A local energy with a node for a particle on the 3-sphere

(a) A particle on the unit 3-sphere has H = −∇² + V with V = −cos θ − 10 cos²θ (ħ²/2m = 1), where θ is the angle from a pole. E₀ < E₁ < … are its levels among functions of θ alone. Bound the excited level E₁.
(b) As in (a), with V = −2 cos θ − 10 cos²θ.
(c) As in (a), with V = −6 cos θ − 10 cos²θ.

Bounds are rounded outwards (lower ones down, upper ones up). Gaps and percentages come from the rounded numbers as printed.

(a) Here ∇²ψ = ψ″ + 2ψ′ cot θ, with weight sin²θ. With c = cos θ ∈ [−1, 1], V = −10c² − c.

Let ξ = P exp(−∫W dθ) have one node in 0 < θ < π. States that vanish at ξ's node form a subspace of codimension one, on which Barta's argument works on each side, so E₁ ≥ inf U with U = Hξ/ξ = V + div W − W² + (2WP′ − ∇²P)/P and div W = W′ + 2W cot θ. W is chosen to cancel the pole, and primes mean d/dθ.

Take P = c − 1/3 and W = (27c/16) sin θ. Then
  2WP′ − ∇²P = 27c³/8 − 3c/8 = (27c²/8 + 9c/8)(c − 1/3)
  V + div W − W² = 729c⁴/256 − 1561c²/256 − c − 27/16
  U = 729c⁴/256 − 697c²/256 + c/8 − 27/16
  U + 39/16 = 729c⁴/256 − 697c²/256 + c/8 + 3/4 = (729/256)(c² − 1/2)² + (1/8)(c + 1/2)² + 7/1024 ≥ 0
so E₁ ≥ −39/16 > −2.44.

Upper bound. The eigenvalues of H on any two-dimensional subspace, its Ritz values, lie above E₀ and E₁ in turn. Take φ = 1 and the orthogonal χ = c. Matrix elements are taken as (g, Hh) = ∫(g′h′ + Vgh). Averaging over the normalized measure, ⟨cⁿ⁺²⟩/⟨cⁿ⟩ = (n + 1)/(n + 4) and odd moments vanish, so ⟨c²⟩ = 1/4 and ⟨c⁴⟩ = 1/8. Then
  (φ, Hφ) = ⟨−10c² − c⟩ = −5/2
  (φ, Hχ) = ⟨−10c³ − c²⟩ = −1/4
  (χ, Hχ) = ⟨−10c⁴ − c³ − c² + 1⟩ = −5/4 − 1/4 + 1 = −1/2
  ‖χ‖² = ⟨c²⟩ = 1/4
The Ritz values solve (E + 5/2)(E + 2) = 1/4, so E₀ ≤ −9/4 − √((1/4)² + 1/4) = −9/4 − √5/4 < −2.80 and E₁ ≤ −9/4 + √((1/4)² + 1/4) = √5/4 − 9/4 < −1.69.

So −2.44 ≤ E₁ ≤ −1.69, a gap of 45% of the spacing E₁ − E₀ (1.67). Numerically (uncertified) E₁ ≈ −2.183. On the same scale the lower bound misses it by 15%, and the upper by 30%.

(b) With c = cos θ ∈ [−1, 1], V = −10c² − 2c.

Take P = c − 1/2 and W = 2c sin θ. Then
  2WP′ − ∇²P = 4c³ − c = (4c² + 2c)(c − 1/2)
  V + div W − W² = 4c⁴ − 6c² − 2c − 2
  U = 4c⁴ − 2c² − 2
  U + 9/4 = 4c⁴ − 2c² + 1/4 = 4(c² − 1/4)² ≥ 0
so E₁ ≥ −9/4 = −2.25.

Take P = c − 1/2 and W = (17c/10 + 3/20) sin θ. Then
  2WP′ − ∇²P = 17c³/5 + 3c²/10 − 2c/5 − 3/10 = (17c²/5 + 2c + 3/5)(c − 1/2)
  V + div W − W² = 289c⁴/100 + 51c³/100 − 2427c²/400 − 103c/50 − 689/400
  U = 289c⁴/100 + 51c³/100 − 1067c²/400 − 3c/50 − 449/400
  U + 19/10 = (289/100)(c² + 3c/34 − 1/2)² + (1/5)(c + 39/80)² + 239/32000 ≥ 0
so E₁ ≥ −19/10 = −1.9.

Upper bound. Take φ = 1 and the orthogonal χ = c. Averaging over the normalized measure, ⟨cⁿ⁺²⟩/⟨cⁿ⟩ = (n + 1)/(n + 4) and odd moments vanish, so ⟨c²⟩ = 1/4 and ⟨c⁴⟩ = 1/8. Then
  (φ, Hφ) = ⟨−10c² − 2c⟩ = −5/2
  (φ, Hχ) = ⟨−10c³ − 2c²⟩ = −1/2
  (χ, Hχ) = ⟨−10c⁴ − 2c³ − c² + 1⟩ = −5/4 − 1/4 + 1 = −1/2
  ‖χ‖² = ⟨c²⟩ = 1/4
The Ritz values solve (E + 5/2)(E + 2) = 1, so E₀ ≤ −9/4 − √((1/4)² + 1) = −9/4 − √17/4 < −3.28 and E₁ ≤ −9/4 + √((1/4)² + 1) = √17/4 − 9/4 < −1.21.

So −1.90 ≤ E₁ ≤ −1.21, a gap of 24% of the spacing E₁ − E₀ (2.84). Numerically (uncertified) E₁ ≈ −1.631. On the same scale the lower bounds −2.25 and −1.90 miss it by 22% and 9.5%, and the upper by 15%.

(c) With c = cos θ ∈ [−1, 1], V = −10c² − 6c.

Take P = c − 2/3 and W = (27c/10) sin θ. Then
  2WP′ − ∇²P = 27c³/5 − 12c/5 = (27c²/5 + 18c/5)(c − 2/3)
  V + div W − W² = 729c⁴/100 − 649c²/100 − 6c − 27/10
  U = 729c⁴/100 − 109c²/100 − 12c/5 − 27/10
  U + 6009/1600 = (c − 1/2)²[(729/100)(c + 1/2)² + 12/5] + 31c²/200 ≥ 0
so E₁ ≥ −6009/1600 > −3.76.

Take P = c − 3/4 and W = (11c/6 + 67/56) sin θ. Then
  2WP′ − ∇²P = 11c³/3 + 67c²/28 − 2c/3 − 67/28 = (11c²/3 + 36c/7 + 67/21)(c − 3/4)
  V + div W − W² = 121c⁴/36 + 737c³/168 − 129727c²/28224 − 571c/84 − 30715/9408
  U = 121c⁴/36 + 737c³/168 − 26239c²/28224 − 139c/84 − 233/3136
  U + 3/5 = (121/36)(c² + 201c/308 − 3/8)² + 23c²/144 + (3327/62720 − 13c/1344) ≥ 0
so E₁ ≥ −3/5 = −0.6.

Upper bound. Take φ = 1 and the orthogonal χ = c. Averaging over the normalized measure, ⟨cⁿ⁺²⟩/⟨cⁿ⟩ = (n + 1)/(n + 4) and odd moments vanish, so ⟨c²⟩ = 1/4 and ⟨c⁴⟩ = 1/8. Then
  (φ, Hφ) = ⟨−10c² − 6c⟩ = −5/2
  (φ, Hχ) = ⟨−10c³ − 6c²⟩ = −3/2
  (χ, Hχ) = ⟨−10c⁴ − 6c³ − c² + 1⟩ = −5/4 − 1/4 + 1 = −1/2
  ‖χ‖² = ⟨c²⟩ = 1/4
The Ritz values solve (E + 5/2)(E + 2) = 9, so E₀ ≤ −9/4 − √((1/4)² + 9) = −9/4 − √145/4 < −5.26 and E₁ ≤ −9/4 + √((1/4)² + 9) = √145/4 − 9/4 < 0.77.

So −0.60 ≤ E₁ ≤ 0.77, a gap of 18% of the spacing E₁ − E₀ (7.56). Numerically (uncertified) E₁ ≈ 0.211. On the same scale the lower bounds −3.76 and −0.60 miss it by 53% and 11%, and the upper by 7.4%.